Free energy of a spin-1/2 Heisenberg cluster on a ring of 9

Quantum spins a, b, c, d, e, f, g, h, i of size 1/2 have H = ΣJ S·S′ = a·b + b·c + c·d + d·e + e·f + f·g + g·h + h·i − a·i. With ħ and Boltzmann's constant 1, bound F = −T ln Z at T = 1.

Bounds are rounded outwards (lower ones down, upper ones up), and the gaps between them come from the printed numbers.

There are 2⁹ = 512 states. With X = S(S + 1) = 3/4, the means mₙ of Hⁿ over them are m₁ = 0, m₂ = ΣJ²XX′/3 = (8×(3/4)² + (3/4)²)/3 = 27/16 and, with no triangles, m₃ = −ΣJ³XX′/6 = −(8×(3/4)² − (3/4)²)/6 = −21/32. Exact integer traces give the next ones as 1917/256, −2205/256, 210567/4096, −848631/8192.

Adding angular momenta, b·(a + c) ≥ −1, −a·i ≥ −1/4, d·(c + e) ≥ −1, f·(e + g) ≥ −1 and h·(g + i) ≥ −1, so H ≥ −17/4. Likewise b·(a + c) ≤ 1/2, −a·i ≤ 3/4, d·(c + e) ≤ 1/2, f·(e + g) ≤ 1/2 and h·(g + i) ≤ 1/2, so H ≤ 11/4.

Z/512 is the mean over the spectrum of φ(x) = exp(−x), whose derivatives alternate in sign. A Gauss, Radau or Lobatto rule replaces the spectrum by a few weighted nodes with the same first K moments. It fixes none, one or both of those two ends as nodes, and the others are the roots of an orthogonal polynomial. By Hermite's remainder it overestimates Z if it has a node at −17/4, and otherwise underestimates it.
K = 2: Radau gives (27/316) φ(−17/4) + (289/316) φ(27/68) ≈ 5.990 + 0.615, so F ≥ −8.127.
   Radau gives (121/148) φ(−27/44) + (27/148) φ(11/4) ≈ 1.510 + 0.012, so F ≤ −6.658.
K = 3: Lobatto gives (15/364) φ(−17/4) + (512/611) φ(−3/16) + (159/1316) φ(11/4) ≈ 2.889 + 1.011 + 0.008, so F ≥ −7.602.
   Gauss, from the roots of 144x² + 56x − 243, gives 0.4260 φ((−7 − 2√559)/36) + 0.5740 φ((−7 + 2√559)/36) ≈ 1.924 + 0.187, so F ≤ −6.985.
K = 4: Radau, from the roots of 1060x² − 383x − 1473, gives 0.016359 φ(−17/4) + 0.53717 φ(−1.012) + 0.44647 φ(1.373) ≈ 1.147 + 1.478 + 0.113, so F ≥ −7.246.
   Radau, from the roots of 500x² + 709x − 528, gives 0.269778 φ(−1.95747) + 0.66954 φ(0.5395) + 0.060686 φ(11/4) ≈ 1.9104 + 0.3904 + 0.0039, so F ≤ −7.073.
K = 5: Lobatto, from the roots of 21960x² + 13330x − 26529, gives 0.0095111 φ(−17/4) + 0.3816 φ(−1.444) + 0.56602 φ(0.8367) + 0.042832 φ(11/4) ≈ 0.667 + 1.617 + 0.245 + 0.003, so F ≥ −7.168.
   Gauss, from the roots of x³ + 1.0475x² − 4.0301x − 1.1114, gives 0.1330 φ(−2.488) + 0.5828 φ(−0.2624) + 0.2842 φ(1.703) ≈ 1.601 + 0.758 + 0.052, so F ≤ −7.118.
K = 6: Radau, from the roots of 2254048x³ + 20908x² − 8238551x + 746838, gives 0.0050922 φ(−17/4) + 0.21971 φ(−1.9602) + 0.55936 φ(0.090878) + 0.21584 φ(1.8600) ≈ 0.357 + 1.560 + 0.511 + 0.034, so F ≥ −7.140.
   Radau, from the roots of x³ + 2.2872x² − 2.2723x − 2.4205, gives 0.081541 φ(−2.7906) + 0.4823 φ(−0.7130) + 0.40959 φ(1.216) + 0.026606 φ(11/4) ≈ 1.328 + 0.984 + 0.121 + 0.002, so F ≤ −7.128.

Twenty traces took 0.1 s. Gaps are relative to −T ln 512 − F, which is 0.894 at the last row's midpoint, and K = 11 is skipped.
K | F ≥ | F ≤ | gap
6 | −7.140 | −7.128 | 1.3%
7 | −7.1343 | −7.1319 | 0.27%
8 | −7.13298 | −7.13256 | 0.047%
9 | −7.132801 | −7.132728 | 0.0082%
10 | −7.132759 | −7.132747 | 0.0013%
12 | −7.13275294 | −7.13275276 | 2.0×10⁻⁵%
For the lower bound at K = 6, the bond-by-bond floor −25/4 gives −7.155, and the floor −3.87 from a certified diagonalization gives −7.137.

The susceptibility has χT = tr M²e^(−H/T)/Z, with M = ΣSᶻ. The same rules bound that trace, on the spectrum weighted by M², and it is divided by the opposite bound on Z. The mean of M² over all states is ΣX/3 = 9/4, that of M²H is (2/9)ΣJXX′ = 7/8, and higher powers of H give 227/64, 149/64, 13221/1024, 12637/2048. With K = 12:
T | F ≥ | F ≤ | χT ≥ | χT ≤
4 | −25.171 | −25.170 | 2.025 | 2.026
2 | −12.920 | −12.919 | 1.796 | 1.797
1 | −7.133 | −7.132 | 1.370 | 1.371
1/2 | −4.784 | −4.783 | 0.799 | 0.801
1/4 | −4.12 | −4.09 | 0.34 | 0.45